Freezing one spin at a time: a lower bound for a 12-site piece of the triangular lattice in the Hubbard model

The sites, with one orbital each, lie on a triangular grid:

   1   2
 3       4   5   6
   7   8       9
    10
  11  12

The 15 nearest-neighbour bonds are 1–2, 4–5–6, 7–8, 10–11–12, 1–3, 2–4, 3–7, 4–8, 5–9, 6–9, 7–10, 8–10 and 10–12. The Hamiltonian is H = −t Σ hᵢⱼ + Σ εᵢnᵢ + U Σ nᵢ↑nᵢ↓, where hᵢⱼ = Σσ (c†ᵢσ cⱼσ + h.c.) hops along a bond. Here t = −1 and U = 3, so energies are in units of |t|. The site energy εᵢ is −2 on sites 11 and 12, and 0 elsewhere.

We bound E₀, the lowest energy of this finite lattice model with 12 electrons, from below using only 12×12 matrices.

Bounds are rounded outwards (lower ones down, upper ones up), unless marked “about”. Gaps and percentages come from the printed numbers.

The one-electron levels are −3, −2.299, −2.141, −1.419, −1 (twice), −0.634, 0.243, 1, 1.488, 2.147 and 2.614, so 12 free electrons close a shell below a gap of 0.366. Minimizing the one-body part and the interaction separately gives about −21.72. From above, the best determinant found, with Sᶻ = 1, gives −12.668 and a Lanczos vector of spin 0 over 853,776 determinants gives E₀ ≤ −13.883, a correlation energy of 1.215.

Every multiplet has a state with six electrons of each spin. Write H = H↑ + H↓, where H↑ has the up spins' one-body terms and half of the interaction. The down electrons don't move in H↑ (a Falicov–Kimball model), so its minimum is found by freezing them on six sites, raising those by 1.5, and filling the lowest six levels. H↓ has the same minimum. There are 924 patterns, in 490 symmetry classes, and all were bounded in interval arithmetic in 0.02 s. These are the lowest eight and the highest two. A bond is cut if just one of its ends holds a frozen electron.

frozen on | equivalent patterns | bonds cut | moving electrons there | energy ≥
{2, 3, 5, 6, 8, 10} | 2 | 12 | 1.19 | −8.1974
{2, 3, 4, 6, 8, 10} | 2 | 10 | 1.28 | −8.1323
{1, 3, 4, 6, 8, 10} | 2 | 10 | 1.27 | −8.1227
{2, 3, 4, 6, 7, 10} | 2 | 10 | 1.26 | −8.1182
{2, 3, 4, 6, 9, 10} | 1 | 11 | 1.14 | −8.1020
{1, 4, 6, 7, 9, 10} | 1 | 12 | 1.11 | −8.0964
{1, 3, 4, 6, 9, 10} | 1 | 11 | 1.15 | −8.0805
{2, 3, 4, 5, 8, 10} | 1 | 9 | 1.40 | −8.0719
{5, 6, 8, 9, 11, 12} | 1 | 6 | 2.33 | −6.3305
{5, 6, 9, 10, 11, 12} | 1 | 3 | 2.56 | −6.2751

With {2, 3, 5, 6, 8, 10} frozen, the filled levels are −3, −1.788, −1.515, −0.865, −0.529 and −0.500, and the next is 0.635. No pattern cuts more than its 12 bonds. Before rounding, the filled levels add up to the table's first energy, so E₀ ≥ 2×(−8.1974) = −16.3948. That closes 68% of the distance from −21.72 to the upper bound and leaves 207% of the correlation energy.

Nothing yet makes the frozen and the moving electrons share one density, as the two spins do at Sᶻ = 0 in any multiplet. Adding Σ wᵢ(nᵢ↑ − nᵢ↓) to H↑ and subtracting it from H↓ leaves H unchanged, and keeps the halves mirror images. A moving electron now pays wᵢ and a frozen one −wᵢ. The table gives mean densities per spin and site for the pattern above, each rounded on its own, and tuned values of w, with w₁ = 0.

equivalent sites | frozen | moving | trial state | w
1 | 0 | 0.75 | 0.46 | 0
2 | 1 | 0.21 | 0.45 | −0.02
3 | 1 | 0.22 | 0.41 | −0.04
4 | 0 | 0.66 | 0.42 | −0.04
5 | 1 | 0.19 | 0.42 | 0.09
6, 9 | 1/2 | 0.49 | 0.52 | 0.07
7 | 0 | 0.77 | 0.48 | 0.1
8 | 1 | 0.21 | 0.45 | 0.05
10 | 1 | 0.22 | 0.49 | 0.21
11, 12 | 0 | 0.90 | 0.68 | 0.62

lowest patterns now | bonds cut | filled levels' sum ≥ | Σw over the pattern | energy ≥
{2, 3, 5, 6, 8, 10} | 12 | −6.9137 | 0.36 | −7.2737
{2, 3, 5, 6, 11, 12} | 9 | −5.9334 | 1.34 | −7.2734
{5, 6, 7, 8, 11, 12} | 9 | −5.7203 | 1.55 | −7.2703
{1, 5, 6, 7, 11, 12} | 10 | −5.7703 | 1.5 | −7.2703
{2, 3, 4, 10, 11, 12} | 7 | −5.9189 | 1.35 | −7.2689
{2, 5, 6, 8, 11, 12} | 10 | −5.8373 | 1.43 | −7.2673

So E₀ ≥ 2×(−7.2737) = −14.5474, and the gap shrinks by 74%, to 55% of the correlation energy. For other U and electron numbers N the same steps give:

U | N | a lowest pattern at w = 0 | bonds cut | E₀ ≥ | with tuned w | E₀ ≤ (determinant)
−4 | 12 | {1, 4, 6, 7, 11, 12} | 12 | −39.338 | −38.902 | −37.156
0.5 | 12 | {2, 3, 4, 5, 8, 10} | 9 | −20.588 | −20.194 | −20.110
2 | 12 | {2, 3, 5, 6, 8, 10} | 12 | −17.739 | −16.487 | −15.442
4 | 12 | {2, 3, 5, 6, 8, 10} | 12 | −15.338 | −12.903 | −10.281
8 | 12 | {2, 3, 5, 6, 8, 10} | 12 | −12.769 | −9.344 | −7.011
16 | 12 | {2, 3, 5, 6, 8, 10} | 12 | −10.722 | −6.911 | −5.501
3 | 6 | {5, 6, 9} | 1 | −14.696 | −12.376 | −11.404
3 | 8 | {1, 2, 6, 9} | 4 | −16.917 | −14.249 | −13.013
3 | 10 | {2, 5, 6, 9, 10} | 7 | −17.150 | −15.223 | −13.634
3 | 14 | {1, 2, 3, 4, 6, 7, 10} | 8 | −13.626 | −12.040 | −10.403
3 | 16 | {1, 2, 3, 4, 5, 6, 7, 8} | 4 | −8.838 | −7.284 | −5.946
3 | 18 | {1, 2, 4, 5, 6, 7, 8, 9, 10} | 4 | −2.072 | −0.907 | 0.024